Quantum bond vibrations in a C₁₈H₁₂ skeleton with one five-membered ring, one six-membered ring, one seven-membered ring and one eight-membered ring

In a Su–Schrieffer–Heeger model without Coulomb terms, 18 π electrons in all, each of spin ½, move on 18 carbon atoms, bonded along 1–2–3–4–5–6–7–8–9–10–11–12–13–3, 1–14–12, 5–18–17–16–15–7, 6–13. The one-electron matrix h has −t on each of the 21 bonds, and each t is the coordinate of its own untruncated oscillator, with the potential (t − 1)²/κ and the quantum ω. In units of an unstrained bond's hopping, κ = 0.4 and ω = 0.1. Enclose the ground energy E, counted from the free oscillators' zero-point energy.

Bounds are rounded outwards (lower ones down, upper ones up), and both terms of a bond's energy are rounded so as to lower it. The tables' gaps come from the printed numbers.

At t = 1, det(x + h) = (x² − 2)(x¹⁶ − 19x¹⁴ + 142x¹² − 2x¹¹ − 534x¹⁰ + 18x⁹ + 1069x⁸ − 54x⁷ − 1106x⁶ + 62x⁵ + 528x⁴ − 28x³ − 89x² + 8x + 2). The occupied Hückel levels are −2.532, −2.014, −1.857, −1.497, −1.414, −1.266, −0.954, −0.446, −0.240, which give −24.440. A Lewis structure that doubles 1–2, 3–4, 5–18, 6–13, 7–15, 8–9, 10–11, 12–14, 16–17, at t = 1.4, gives E ≤ −9·2.4 = −21.6.

At any geometry the electrons' energy is at least −tr|X|, with X = h − μ, and tr|X| ≤ tr(A + XA⁻¹X)/2 for every matrix A > 0. That is quadratic in the t's, so H lies above a set of softened harmonic oscillators. For μ = 0 and a diagonal A, each atom adds −A/2. A bond gains −ct², with c the mean of 1/A on its two atoms, and its ground energy is −c/(1 − κc) + (ω/2)(√(1 − κc) − 1).
A = 1.9, as in McClelland's bound, gives E ≥ −18·0.95 − 21(0.6667 + 0.0056) = −31.2183. Better, take A = 1.8 on the twelve atoms with two bonds and 2.2 on the six atoms with three bonds:
eight bonds of type 2–2: c = 5/9, 1 − κc = 7/9, energy −0.7143 − 0.006
eight bonds of type 2–3: c = 50/99, 1 − κc = 79/99, energy −0.633 − 0.0054
five bonds of type 3–3: c = 5/11, 1 − κc = 9/11, energy −0.5556 − 0.0048
So E ≥ −(12·1.8 + 6·2.2)/2 − 8·0.7203 − 8·0.6384 − 5·0.5604 = −31.0716.

From above, relaxing the bonds to t = 1 + κp, with p the bond order, moves the levels to −3.08, −2.49, −2.30, −1.87, −1.76, −1.57, −1.17, −0.61, −0.35, at an elastic cost of 2.977. From the unrounded levels, that determinant gives E ≤ −27.395, and mixing in states with one phonon and one electron–hole pair gives E ≤ −27.444 (50 ms). The unrounded levels' HOMO–LUMO gap goes from 0.357 to 0.572. The tables give upper minus lower bound relative to the upper bound's gain over Hückel, here 3.004. The choice A = |X|, with μ at the Fermi level, makes the inequality exact at one geometry. At the relaxed one its diagonal is 1.68, 1.58, 1.95, 1.47, 1.93, 1.79, 1.89, 1.56, 1.60, 1.61, 1.55, 1.92, 1.85, 1.58, 1.59, 1.62, 1.64, 1.56. The first two rows are worked above, and each later bound is a separate certificate with a full matrix A.
A | E ≥ | gap
a number | −31.2183 | 126%
by number of bonds | −31.0716 | 121%
|X| with every t ≈ 1.23 | −27.850 | 14%
|X| at the relaxed geometry | −27.629 | 6.2%
optimized (0.1 s) | −27.621 | 5.9%

At the relaxed geometry the comparison potential touches the true one and is convex, so for classical nuclei that geometry is the global minimum (to 10⁻⁶ in energy). The optimized A leaves frequencies of 0.64 to 0.90 times ω. Against the determinant it loses 0.226, 3.3% of that in the potential's minimum and 96.7% in zero-point energy, while the phonon admixture gains 0.049. Uncertified:
bonds | Hückel p | relaxed t | mean t in the lower bound
1–2 | 0.73 | 1.30 | 1.29
1–14 | 0.60 | 1.23 | 1.24
2–3 | 0.52 | 1.21 | 1.21
3–4 | 0.57 | 1.22 | 1.22
3–13 | 0.53 | 1.22 | 1.21
4–5 | 0.61 | 1.26 | 1.25
5–6 | 0.45 | 1.17 | 1.17
5–18 | 0.54 | 1.21 | 1.21
6–7 | 0.55 | 1.23 | 1.22
6–13 | 0.49 | 1.19 | 1.19
7–8 | 0.44 | 1.16 | 1.17
7–15 | 0.58 | 1.23 | 1.22
8–9 | 0.78 | 1.33 | 1.32
9–10 | 0.49 | 1.17 | 1.18
10–11 | 0.79 | 1.33 | 1.32
11–12 | 0.42 | 1.15 | 1.16
12–13 | 0.51 | 1.21 | 1.20
12–14 | 0.66 | 1.27 | 1.26
15–16 | 0.68 | 1.28 | 1.28
16–17 | 0.60 | 1.23 | 1.23
17–18 | 0.70 | 1.29 | 1.28

one change | range of relaxed t | E ≥, relaxed A | E ≥, optimized A | E ≤ | gap
ω = 0.03 | as above | −27.466 | −27.465 | −27.411 | 1.8%
ω = 0.3 | as above | −28.095 | −28.032 | −27.526 | 16%
ω = 0.5 | as above | −28.560 | −28.412 | −27.593 | 26%
ω = 1 | as above | −29.724 | −29.278 | −27.724 | 47%
κ = 0.1 | 1.04 to 1.08 | −25.243 | −25.242 | −25.190 | 6.9%
κ = 0.2 | 1.08 to 1.16 | −26.041 | −26.038 | −25.940 | 6.5%
κ = 0.3 | 1.12 to 1.25 | −26.836 | −26.830 | −26.691 | 6.2%
κ = 1.2 | 1.35 to 2.08 | unstable | −33.944 | −33.543 | 4.4%
κ = 1.5 | 1.40 to 2.38 | unstable | −36.340 | −35.880 | 4.0%